Young-diagram inequalities for the SU(4) ladder with staggered dimerization

For each n ∈ ℤ, the sites aₙ and bₙ have four states (colours), P swaps two sites, and

H = Σₙ [2 P(bₙ, aₙ₊₁) − 2 P(aₙ, bₙ₊₁) + 3 P(aₙ, bₙ)].

Bound the ground-state energy per cell, e, in exact rationals.

Bounds and percentage ranges are rounded outwards (lower ends down, upper ends up). The gap and percentages come from the printed bounds.

Averaged over n, let x = ⟨P(bₙ, aₙ₊₁)⟩, y = ⟨P(aₙ, bₙ₊₁)⟩ and z = ⟨P(aₙ, bₙ)⟩, so that e = 2x − 2y + 3z. A block here is two groups of sites, with one coupling inside each and one between them. The sum P(A) of all swaps in a group equals Σ(column − row) over the boxes of its Young diagram, which has at most four rows and is written by row lengths. The swaps across are P(A; B) = P(A ∪ B) − P(A) − P(B), and α⊗β → γ gives the diagrams of A, B and A ∪ B. A block's lowest level, averaged over its images under the lattice's symmetries, is a linear inequality on the means, and a linear program combines these.

Single bonds give x ≥ −1, y ≤ 1 and z ≥ −1, so e ≥ −2 − 2 − 3 = −7. Such blocks of three, four, five or six gain nothing in x, y and z alone.

Bring in the uncoupled p = ⟨P(aₙ, aₙ₊₁) + P(bₙ, bₙ₊₁)⟩/2, which must cancel in the end:
- 2P(a₁, a₂; b₁) − P(a₁, a₂) is least for [11]⊗[1] → [111], at 2(−3 + 1) − (−1) = −3, tied with [2]⊗[1] → [21], so 2x + 2z − p ≥ −3.
- 2P(a₁, b₂; b₁) − P(a₁, b₂) is least for [11]⊗[1] → [111], at 2(−3 + 1) − (−1) = −3, tied with [2]⊗[1] → [21], so −y + 2z + 2p ≥ −3.
Then e = (2x + 2z − p) − (3/2)y + (1/2)(−y + 2z + 2p) ≥ −3 − 3/2 − 3/2 = −6. An optimal point is x = −1, y = 1, z = −2/3, p = −1/3.

All two-group blocks of up to six among seven consecutive sites (ordered a₁, b₁, a₂, …), with 9 unknowns, stay at −6. The uncoupled p was picked with hindsight, by trying subsets of the means in this program's certificate.

From above, take products of antisymmetrized blocks. A swap is −1 inside one, and between blocks its mean is the chance of equal colours. Periods of 1, 2, 3 and 4 cells were searched.
- Single sites, repeated every three cells: give colour 1 to a₁, b₂, colour 2 to b₁, a₃ and colour 3 to a₂, b₃. Then x = 0, y = 1 and z = 0, so e ≤ −2.
- Pairs, repeated every cell: antisymmetrize a₁b₁ in colours {1, 2}. Then x = 1/2, y = 1/2 and z = −1, so e ≤ −3.
- Up to four sites, repeated every two cells: antisymmetrize b₁a₂b₂a₃ in a singlet. Then x = −1, y = 1/4 and z = (1/4 − 1)/2 = −3/8, so e ≤ −29/8 = −3.625.

Numerically, weighted clusters of 8 sites certify e ≥ −5.281 (3 s), and a matrix-product state of bond dimension 32 certifies e ≤ −4.987 (9 s). The gap between the rational bounds −6 and −29/8 is 2.38, about 41% of the best upper bound's depth below the infinite-temperature energy of 0.75. By the numerical bounds, the rational lower bound's own error is 30 to 43% of that gap.

The matrix-product state has x = −0.783, y = 0.623, z = −0.725 and p = −0.265 (uncertified). Its excess over −6, which includes its own error, is the sum of each inequality's slack times its multiplier:

inequality | slack | multiplier | product
2x + 2z − p ≥ −3 | 0.249 | 1 | 0.249
y ≤ 1 | 0.377 | 3/2 | 0.566
−y + 2z + 2p ≥ −3 | 0.397 | 1/2 | 0.199

These products, from the rounded means, add up to 1.014.